Five pairs in 10 random-matrix levels, with a repulsion that is offset near the Fermi level

A grain has 10 twofold levels at ε₁, …, ε₁₀ = 0, 0.8, 1.3, 2.9, 3.9, 4.7, 5.9, 6.6, 8.7, 9. With b_i† creating a pair in level i and n_i = b_i†b_i = 0 or 1, H = Σ 2ε_i n_i − Σ G_ij b_i†b_j, where G_ij = 0 if both i and j lie in 3…8, and −1.6 otherwise. Bound the lowest energy E of 10 electrons that are all paired (252 states).

Bounds are rounded outwards (lower ones down, upper ones up). Gaps come from the printed numbers.

The best single filling of five levels gives E ≤ 17.8 + 3.2 = 21. Second-order perturbation theory lowers that by 1.6²/6.2 + 1.6²/7.8 + 1.6²/8.6 + 1.6²/10 + … (16 terms) ≈ 3.506, to 17.494, which the bounds below show to be over E. ⟨H⟩ is linear in the positive matrix P_ij = ⟨b_i†b_j⟩ of trace 5, and a single pair's energies are ≥ −0.71, 0.95, 3.55, 6.23, …, so E ≥ 5·(−0.71) = −3.55. Yang's cap of 5·6/10 = 3 on P's eigenvalues gives E ≥ 3·(−0.71) + 2·0.95 ≥ −0.23.

Projected BCS gives E ≤ 18.210 and diagonalization gives E ≤ 17.232, a gain of 3.768 on the single filling, and gaps are shares of that. Minimizing ⟨H⟩ under more and more conditions that every state obeys (⪰ 0 marks a Gram matrix) gives lower bounds:
(1) P ⪰ 0, ⟨n_i⟩ ≤ 1 and Σ⟨n_i⟩ = 5 (55 moments, 20 ms): E ≥ −0.305, gap 465%. This optimum has |P(1,2)| = 1.00, above √((1 − ⟨n₁⟩)(1 − ⟨n₂⟩)) = √((1 − 1.00)(1 − 1.00)), which (2) forbids.
(2) Holes, ⟨b_i b_j†⟩ ⪰ 0 (55 moments, 20 ms): E ≥ 15.067, gap 57%.
(3) Positive density matrices for all 45 sets of two levels (100 moments, 80 ms): E ≥ 15.067, no gain to these digits.
(4) ⟨n_i n_j⟩ ⪰ 0 and Σ_j ⟨n_i n_j⟩ = 5⟨n_i⟩ (100 moments, 80 ms): E ≥ 16.630, gap 16%. This optimum violates (5), with the eigenvalue −0.0041 at k = 3.
(5) The 20 matrices ⟨m b_i†b_j + (1 − m) b_j b_i†⟩ ⪰ 0, with m = n_k or 1 − n_k and i, j ≠ k (100 moments, 0.1 s): E ≥ 16.630, no gain to these digits.
(6) Both halves of (5) separately, with Σ_(k≠i,j) ⟨n_k b_i†b_j⟩ = 4 P_ij for i ≠ j (460 moments, 0.2 s): E ≥ 16.858, gap 9.9%.
At (5), dropping (2) gives 16.348, (3) gives 15.330 and (4) gives 16.185.

Some of the moments at some of these optima (uncertified), beside the trial states':
optimum | (1) | (2) | (4) | (6) | projected BCS | diagonalization
⟨n₁⟩ | 1.00 | 0.76 | 0.89 | 0.89 | 0.91 | 0.90
⟨n₂⟩ | 1.00 | 0.61 | 0.85 | 0.84 | 0.86 | 0.86
⟨n₃⟩ | 1.00 | 0.82 | 0.92 | 0.93 | 0.94 | 0.94
⟨n₄⟩ | 1.00 | 0.55 | 0.86 | 0.84 | 0.85 | 0.87
⟨n₅⟩ | 0.43 | 0.50 | 0.70 | 0.71 | 0.68 | 0.72
⟨n₆⟩ | 0.26 | 0.50 | 0.36 | 0.36 | 0.39 | 0.34
⟨n₇⟩ | 0.15 | 0.50 | 0.15 | 0.17 | 0.17 | 0.14
⟨n₈⟩ | 0.11 | 0.45 | 0.11 | 0.12 | 0.11 | 0.10
⟨n₉⟩ | 0.03 | 0.17 | 0.09 | 0.07 | 0.05 | 0.06
⟨n₁₀⟩ | 0.02 | 0.15 | 0.08 | 0.07 | 0.04 | 0.05
P(5,1) | −0.65 | −0.34 | −0.14 | −0.15 | −0.15 | −0.13
P(5,4) | 0.65 | 0.47 | 0.16 | 0.18 | 0.19 | 0.16
P(5,6) | 0.33 | 0.50 | 0.35 | 0.34 | 0.31 | 0.31
P(5,7) | 0.25 | 0.50 | 0.21 | 0.22 | 0.23 | 0.20
P(5,10) | −0.10 | −0.26 | −0.17 | −0.16 | −0.13 | −0.14
P's top eigenvalue | 5.00 | 3.61 | 1.90 | 1.91 | 1.88 | 1.75

In all, E is 16.858 to 17.232, with the lower bound from step (6), whose own certificate isn't printed. Other sectors are bounded by separate runs of step (6) and of the trial states. A single electron added to level 6 blocks it and brings ε = 4.7, for an energy of 23.160 to 23.277, while 5 pairs have 16.858 to 17.232 and 6 have 26.741 to 27.040. The first minus the mean of the other two, an odd–even difference, is 1.024 to 1.478, so an unpaired electron in this level costs energy.